Temple and Lehmann bounds for a three-quarter-power potential for charmonium in the s wave

In the continuum in three dimensions, H = −0.625∇² + V(r), in GeV and GeV⁻¹, for two quarks of mass 1.6, with V(r) = −0.6/r^(3/4) + 0.3r^(3/4). Bound the lowest level E with ℓ = 0, using N-term polynomials in r times r e^(−0.8r) or in r² times r e^(−0.175r²) as reduced radial functions. Errors are relative to the kinetic energy.

Bounds are rounded outwards (lower ones down, upper ones up), and Temple's parameter ρ is rounded down. Errors and the gap come from the printed numbers.

Temple's bound, E ≥ ⟨H⟩ − σ²/(ρ − ⟨H⟩) with σ² = ⟨H²⟩ − ⟨H⟩², follows from (H − E)(H − ρ) ≥ 0. It needs a ρ above ⟨H⟩ and no higher than the rest of this sector's spectrum. Interval arithmetic shows V ≥ 1.0915 − 0.01026/sinh²(0.3r) − 1.5069375 sech²(0.3r). That Pöschl–Teller potential, a constant plus 0.625[α²s(s − 1)/sinh²(αr) − α²b(b + 1) sech²(αr)] with α = 0.3, s = 0.76 and b = 4.7, adds 0.625[−α²(b − s − 2n)²] to that constant for n nodes. It therefore has its second level at 1.0915 + 0.625[−(0.3·1.94)²] ≈ 0.8798, so take ρ = 0.87. For reference, node counting gives 0.35959058 < E < 0.35959059, with a kinetic energy near 0.347. The tables give the N-term Ritz upper bound, that state's variance and Temple bound, and Lehmann's lower bound. Brackets give errors from the middle of the node count's interval.

For u = r e^(−0.8r), Hu/u = 1/r − 0.6/r^(3/4) − 0.4 + 0.3r^(3/4). ⟨1/r⟩ = 4/5 = 0.8, ⟨1/r^(3/4)⟩ ≈ 0.8059184 and ⟨r^(3/4)⟩ ≈ 1.554518, so ⟨H⟩ ≈ 0.382804. The square is 1/r² − 1.2/r^(7/4) + 0.36/r^(3/2) − 0.8/r + 0.48/r^(3/4) + 0.6/r^(1/4) − 0.2 − 0.24r^(3/4) + 0.09r^(3/2), so ⟨H²⟩ ≈ 1.280000 − 1.237891 + 0.322847 − 0.640000 + 0.386841 + 0.542668 − 0.200000 − 0.373084 + 0.258629 ≈ 0.34001 and σ² ≈ 0.19347. Temple subtracts 0.19347/0.48720 ≈ 0.3971.
With u normalized and ru added, the matrices of 1, H and H² are S ≈ [[1, 1.875], [1.875, 4.6875]], H ≈ [[0.382804, 0.663027], [0.663027, 2.48867]] and G ≈ [[0.34001, −0.0924314], [−0.0924314, 2.24]]. From the unrounded entries, Ritz's equation is λ² − 1.53319λ + 0.437818 ≈ 0. Lehmann's bound, the best Temple bound in the span, is the root below ρ of det(G − ρH − λ(H − ρS)), here λ² − 8.23859λ + 2.74341 ≈ 0.
N | Ritz | its σ² | its Temple bound | Lehmann
1 | 0.383 (6.7%) | 0.1935 | −0.015 (108%) | −0.015 (108%)
2 | 0.380 (5.9%) | 0.1203 | 0.134 (65%) | 0.347 (3.6%)
3 | 0.3618 (0.64%) | 0.00846 | 0.345 (4.2%) | 0.3574 (0.63%)
4 | 0.359681 (0.026%) | 0.000748 | 0.3582 (0.40%) | 0.35903 (0.16%)
6 | 0.359609 (0.0053%) | 0.000266 | 0.35908 (0.15%) | 0.35915 (0.13%)
8 | 0.3595931 (0.00072%) | 0.000552 | 0.3585 (0.31%) | 0.35921 (0.11%)
At N = 8 (90 ms), the Ritz state's innermost 1% of probability carries 98% of σ², and its outermost 1% carries under 1%. The node count's ρ = 0.942 would take Lehmann's bound to 0.35938 (0.061%).

For u = r e^(−0.175r²), Hu/u = −0.6/r^(3/4) + 0.65625 + 0.3r^(3/4) − 0.0765625r². ⟨1/r^(3/4)⟩ ≈ 0.716824, ⟨r^(3/4)⟩ ≈ 1.59487 and ⟨r²⟩ = 30/7 ≈ 4.28571, so ⟨H⟩ ≈ 0.376492. The square is 0.36/r^(3/2) − 0.7875/r^(3/4) + 0.0706640625 + 0.39375r^(3/4) + 0.091875r^(5/4) + 0.09r^(3/2) − 0.10048828125r² − 0.0459375r^(11/4) + 0.00586181640625r⁴, so ⟨H²⟩ ≈ 0.226513 − 0.564499 + 0.070664 + 0.627980 + 0.211687 + 0.252859 − 0.430664 − 0.392488 + 0.179443 ≈ 0.181495 and σ² ≈ 0.039749. Temple subtracts 0.039749/0.49351 ≈ 0.08054.
Adding r²u gives S ≈ [[1, 4.28571], [4.28571, 30.6122]], H ≈ [[0.376492, 1.64949], [1.64949, 20.0274]] and G ≈ [[0.181495, 0.774426], [0.774426, 17.6945]]. From the unrounded entries, Ritz's equation is λ² − 1.42216λ + 0.393579 ≈ 0. Lehmann's is λ² − 1.80263λ + 0.447832 ≈ 0.
N | Ritz | its σ² | its Temple bound | Lehmann
1 | 0.3765 (4.9%) | 0.03975 | 0.295 (19%) | 0.295 (19%)
2 | 0.3764 (4.8%) | 0.0401 | 0.295 (19%) | 0.297 (18%)
3 | 0.3648 (1.5%) | 0.0265 | 0.312 (14%) | 0.324 (10%)
4 | 0.3637 (1.2%) | 0.0244 | 0.315 (13%) | 0.324 (10%)
6 | 0.3615 (0.55%) | 0.0184 | 0.325 (10%) | 0.333 (7.7%)
8 | 0.3607 (0.32%) | 0.0151 | 0.331 (8.2%) | 0.337 (6.5%)
At N = 8 (0.1 s), the Ritz state's innermost 1% of probability carries 73% of σ², and its outermost 1% carries 2%.

With ρ = 0.87, the tables give at best 0.35921 ≤ E ≤ 0.3595931, a gap of 0.11%.